Electrons at fillings 1/7, 1/4 and 2/5 of graphene's N = 2 Landau level, with bare Coulomb repulsion

Spin-polarized electrons on the infinite plane are confined to graphene's N = 2 Landau level, with ν particles per flux quantum. Lengths are in magnetic lengths ℓ, and energies in e²/ℓ. The pair potential is v(r) = 1/r, with transform v̂(k) = 2π/k. The level's form factor is F = 1 − (3/4)x + (1/16)x², with x = k². We bound ε, the least interaction energy per particle less the uniform mean field, in this projected model.

Bounds are rounded outwards: lower ones and their terms down, and upper ones (the trial states' energies) up. Gaps and percentages come from the printed numbers.

The guiding centres Rⱼ have a structure factor s = ⟨|Σⱼ exp(ik·Rⱼ)|²⟩/N ≥ 0, averaged over angles and without the mean density's peak. Write x = k² and [f] = ∫s f exp(−x/2) dx. A particle has on average aₘ = 2ν − 2(−1)ᵐ + [Lₘ] ≥ 0 partners of relative angular momentum m, with Laguerre's Lₘ(x). The statistics make aₘ = 0 for even m. With U = (1 − (3/4)x + (1/16)x²)²/(2√x), ε = ε₀ + [U]/2, where ε₀ = −½∫U exp(−x/2) dx = −0.35495, rounded down. Since s ≥ 0, any W ≤ U has [W] ≤ [U]. A certificate is a W whose moment the constraints bound from below. Interval arithmetic proves each inequality for all x > 0.

Those are the pair constraints. For three-fermion operators O, ⟨O†O + OO†⟩ ≥ 0 gives matrix conditions on the same unknowns. T2 is for a pair with odd m and a hole with angular momentum j about it, up to some m + j. Its diagonal is aₘ/4 + [ψ] ≥ 1, where ψ = 2(i!/(i + l)!) xˡ Lᵢ⁽ˡ⁾(x)² exp(−x/2), i = min(m, j) and l = |m − j|. T1 is for three particles, up to some total angular momentum, and starts with 3a₁ + a₃ ≥ 16 − 16/(3ν).

ν = 1/7.
W = 0.153L₀ + 0.059L₁ + 0.084L₂ + 0.066L₃ + 0.034L₄ + 0.009L₅ = 0.405 − 0.606x + 0.576x²/2 − 0.292x³/6 + 0.079x⁴/24 − 0.009x⁵/120 ≤ U

x | 0.5 | 1.3 | 2 | 5.1 | 7 | 13.1
U | 0.2902 | 0.0075 | 0.0221 | 0.3185 | 0.2665 | 0.4990
W | 0.1681 | 0.0061 | 0.0059 | 0.3177 | 0.2251 | 0.4879

So [W] = 0.274 − 0.81ν + 0.059a₁ + 0.066a₃ + 0.009a₅, and ε ≥ −0.35495 + 0.07914 = −0.27581.

ν = 1/4.
W = 0.0717L₀ + 0.0465L₂ + 0.0417L₃ + 0.0217L₄ + 0.0034L₅ = 0.185 − 0.3219x + 0.3358x²/2 − 0.1625x³/6 + 0.0387x⁴/24 − 0.0034x⁵/120 ≤ U

x | 0.5 | 1 | 1.8 | 4 | 6.4 | 10 | 15.1
U | 0.2902 | 0.0488 | 0.0081 | 0.2500 | 0.3039 | 0.0099 | 1.983
W | 0.0627 | 0.0055 | 0.0080 | 0.2343 | 0.3034 | −0.0357 | 1.950

So [W] = 0.1896 − 0.37ν + 0.0417a₃ + 0.0034a₅, and ε ≥ −0.35495 + 0.04855 = −0.30640.

ν = 2/5.
W = 0.0667L₀ + 0.0432L₂ + 0.0375L₃ + 0.0188L₄ + 0.0022L₅ = 0.1684 − 0.2851x + 0.2905x²/2 − 0.1347x³/6 + 0.0298x⁴/24 − 0.0022x⁵/120 ≤ U

x | 0.5 | 1 | 1.7 | 4 | 7.7 | 10 | 18.1
U | 0.2902 | 0.0488 | 0.0034 | 0.2500 | 0.2061 | 0.0099 | 7.336
W | 0.0594 | 0.0073 | 0.0033 | 0.2143 | 0.2044 | −0.0243 | 7.122

So [W] = 0.178 − 0.3368ν + 0.0375a₃ + 0.0022a₅, and ε ≥ −0.35495 + 0.02164 = −0.33331.

Upper bounds come from Hartree–Fock states. Uniform occupation gives νε₀, and each density wave adds its direct energy less its exchange. One crystal with nearly the same aₘ as another is left out.

State | ν = 1/7 | ν = 1/4 | ν = 2/5
uniform occupation | −0.0507 | −0.0887 | −0.1419
stripes | −0.2107 (period 6.1) | −0.2498 (period 5.5) | −0.2828 (period 5.6)
triangular Wigner crystal | −0.2506 | −0.2696 | −0.2646
triangular crystal of 2-particle bubbles | −0.1828 | −0.2624 | −0.2919
triangular crystal of 3-particle bubbles | – | −0.2093 | −0.2819
triangular crystal of 4-particle bubbles | – | −0.1514 | −0.2589

Optimized lower bounds follow, first from the pair constraints up to a given m, and last with one group of them left out.

Constraints | ν = 1/7 | ν = 1/4 | ν = 2/5 | Time
s ≥ 0 alone | −0.3550 | −0.3550 | −0.3550 | –
m ≤ 1 | −0.3550 | −0.3550 | −0.3550 | 0.05 s
m ≤ 3 | −0.3258 | −0.3366 | −0.3487 | 0.05 s
m ≤ 5 | −0.2748 | −0.3062 | −0.3330 | 0.06 s
m ≤ 7 | −0.2655 | −0.3062 | −0.3316 | 0.1 s
m ≤ 11 | −0.2625 | −0.3059 | −0.3313 | 0.1 s
m ≤ 15 | −0.2625 | −0.3054 | −0.3310 | 0.1 s
m ≤ 19 | −0.2624 | −0.3053 | −0.3308 | 0.1 s
pairs and T1 to 15 | −0.2624 | −0.3053 | −0.3289 | 0.3 s
pairs and T2 to 4 | −0.2624 | −0.3053 | −0.3307 | 0.2 s
pairs and T2 to 10 | −0.2623 | −0.3026 | −0.3234 | 0.4 s
pairs and T1 to 15 and T2 to 16 | −0.2621 | −0.2976 | −0.3200 | 1.3 s
m ≤ 19 without the statistics' zeros | −0.2624 | −0.3056 | −0.3328 | –
m ≤ 19 without aₘ ≥ 0 | −0.3525 | −0.3528 | −0.3532 | –

With gaps relative to the best trial state's gain over uniform occupation:
At ν = 1/7, −0.2621 ≤ ε ≤ −0.2506 (5.8%); T1 and T2 close 2.5% of the gap that pairs leave.
At ν = 1/4, −0.2976 ≤ ε ≤ −0.2696 (15%); T1 and T2 close 22% of the gap that pairs leave.
At ν = 2/5, −0.3200 ≤ ε ≤ −0.2919 (19%); T1 and T2 close 28% of the gap that pairs leave.

The first amplitudes at the relaxations' optima are uncertified, and 0 means under 0.0005.

m | 1 | 3 | 5 | 7
pseudopotential Vₘ | 0.400 | 0.346 | 0.244 | 0.199
ν = 1/7: aₘ with pair constraints | 0 | 0 | 0 | 0
with T1 and T2 | 0 | 0 | 0 | 0
in the best trial state | 0 | 0.01 | 0.10 | 0.39
ν = 1/4: aₘ with pair constraints | 0.11 | 0 | 0 | 5.50
with T1 and T2 | 0.25 | 0 | 1.03 | 1.30
in the best trial state | 0.06 | 0.53 | 1.43 | 1.78
ν = 2/5: aₘ with pair constraints | 1.22 | 0 | 1.19 | 5.09
with T1 and T2 | 1.24 | 0.10 | 2.54 | 1.43
in the best trial state | 1.14 | 0.86 | 1.68 | 2.07